Rydberg blockade on a 14-site patch of the honeycomb lattice, at detuning Δ = 4

14 atoms sit on a triangular grid of spacing 1 (dots are empty):
   .   .   1   .   .   .
 .   .   .   2   3   .
   .   4   5   .   6   7
 8   9   .  10  11   .
   .  12  13   .   .   .
 .   .   .  14   .   .
A radius of 1.9 blockades 37 pairs. No such pair may be doubly excited. In units of half the Rabi frequency, H = −Σ σˣᵢ − Δk on the allowed configurations, where k counts excited atoms and Δ = 4. Bound the lowest energy E₀.

Bounds, including those on Hψ/ψ, ⟨k⟩ and the cliques' levels, are rounded outwards (lower ones down, upper ones up). Widths come from the printed bounds.

Keeping the blockade only inside the cliques {1,2,5}, {3,6,7,11}, {4,8,9,12}, {10,13,14} enlarges the space, which can only lower the energy. Each clique is then a superatom whose drive grows as √size, with lowest level −(4 + √(16 + 4×4))/2 > −4.829 and −(4 + √(16 + 4×3))/2 > −4.646, so E₀ ≥ −2×4.829 − 2×4.646 = −18.95.

Off-diagonal elements are ≤ 0, so E₀ ≥ min Hψ/ψ for any ψ > 0 (Barta). The N(k) configurations with k excitations leave at most F(k) atoms free to be excited. Take ψ = 1.35ᵏ. Then Hψ/ψ (last column) is lowest for an excited set that leaves the most free:
k | N | such a set | its free atoms | F | −k/1.35 − 4k − 1.35F ≥
0 | 1 | {} | {1…14} | 14 | −18.9
1 | 14 | {1} | {4,6…14} | 10 | −18.25
2 | 54 | {1,7} | {4,8,9,10,12,13,14} | 7 | −18.94
3 | 66 | {1,4,14} | {6,7,11} | 3 | −18.28
4 | 22 | {1,4,6,13} | {} | 0 | −18.97
So this ψ gives E₀ ≥ −18.97. From above, ψ = 2.9ᵏ weights the rows by N×8.41ᵏ ≈ 1, 118, 3819, 39,258, 110,054. The unrounded weights give ⟨k⟩ ≥ 3.6916, so E₀ ≤ −(4 + 2/2.9)⟨k⟩ ≤ −17.31.

Now let ψ be any function of k. Barta gives E₀ ≥ −18.71 if every ratio r(k) = ψ(k+1)/ψ(k) has F(k)r(k) ≤ 18.71 − 4k − k/r(k−1). Rounding each down:
  r(0) = 18.71/14 → 1.336
  r(1) = (18.71 − 4 − 1/1.336)/10 → 1.396
  r(2) = (18.71 − 8 − 2/1.396)/7 → 1.325
  r(3) = (18.71 − 12 − 3/1.325)/3 → 1.481
and finally 18.71 − 16 − 4/1.481 ≈ 0.0091 ≥ 0. This is a tridiagonal eigenproblem with squared off-diagonals (k+1)F(k) = 14, 20, 21, 12. Rayleigh's upper bound replaces F(k) by its mean (k+1)N(k+1)/N(k), giving 14, 2²×54/14 ≈ 15.4, 3²×66/54 ≈ 11.0, 4²×22/66 ≈ 5.33.

Or each excited atom brings its own factor:
atoms | neighbours | factor | true occupation ≈
1, 14 | 1: {2,3,5} | 1.82 | 0.78
7, 8 | 7: {3,6,11} | 1.62 | 0.47
6, 9 | 6: {2,3,7,10,11} | 1.62 | 0.22
2, 13 | 2: {1,3,4,5,6,10} | 1.47 | 0.10
3, 12 | 3: {1,2,5,6,7,11} | 0.19 | 0.0004
4, 11 | 4: {2,5,8,9,10,12} | 1.34 | 0.19
5, 10 | 5: {1,2,3,4,9,10,11,13} | 1.24 | 0.03
Of the 157 configurations, none is worse than the first of these three:
  {2,11,12} excited, none free: −12 − 1/1.47 − 1/1.34 − 1/0.19 ≥ −18.690
  {3,8,10} excited, none free: −12 − 1/0.19 − 1/1.62 − 1/1.24 ≥ −18.687
  {3,9,10} excited, none free: −12 − 1/0.19 − 1/1.62 − 1/1.24 ≥ −18.687
So E₀ ≥ −18.690, against −18.97 with one factor.

Barta's and Rayleigh's bounds, each optimized separately, with parameters counted after symmetry and widths relative to the 1.9304 that driving provably gains below −16:
  ψ(k), from the two tridiagonal eigenvalues (4 parameters): [−18.7037, −17.3391], 71%
  a factor per excited atom (7 parameters): [−18.5940, −17.8832], 37%
  × a function of k (10 parameters): [−18.4812, −17.8840], 31%
  × a factor per free atom (15 parameters): [−18.0551, −17.9265], 6.7%
  × pair factors at distance 2 in the blockade graph (33 parameters): [−18.0026, −17.9282], 3.9%
  eigenvector (all 157 configurations): [−17.9305, −17.9304]

Eigenvectors also give E₀ ≥ −17.034 at Δ = 3.75 and −18.8364 at 4.25. By concavity in Δ, the ground state's ⟨k⟩ lies between 4(17.9304 − 17.034) = 3.5856 and 4(18.8364 − 17.9304) = 3.624. So a measurement finds one of the 22 maximum independent sets with probability ≥ ⟨k⟩ − 3 ≥ 0.5856 (numerically 0.66).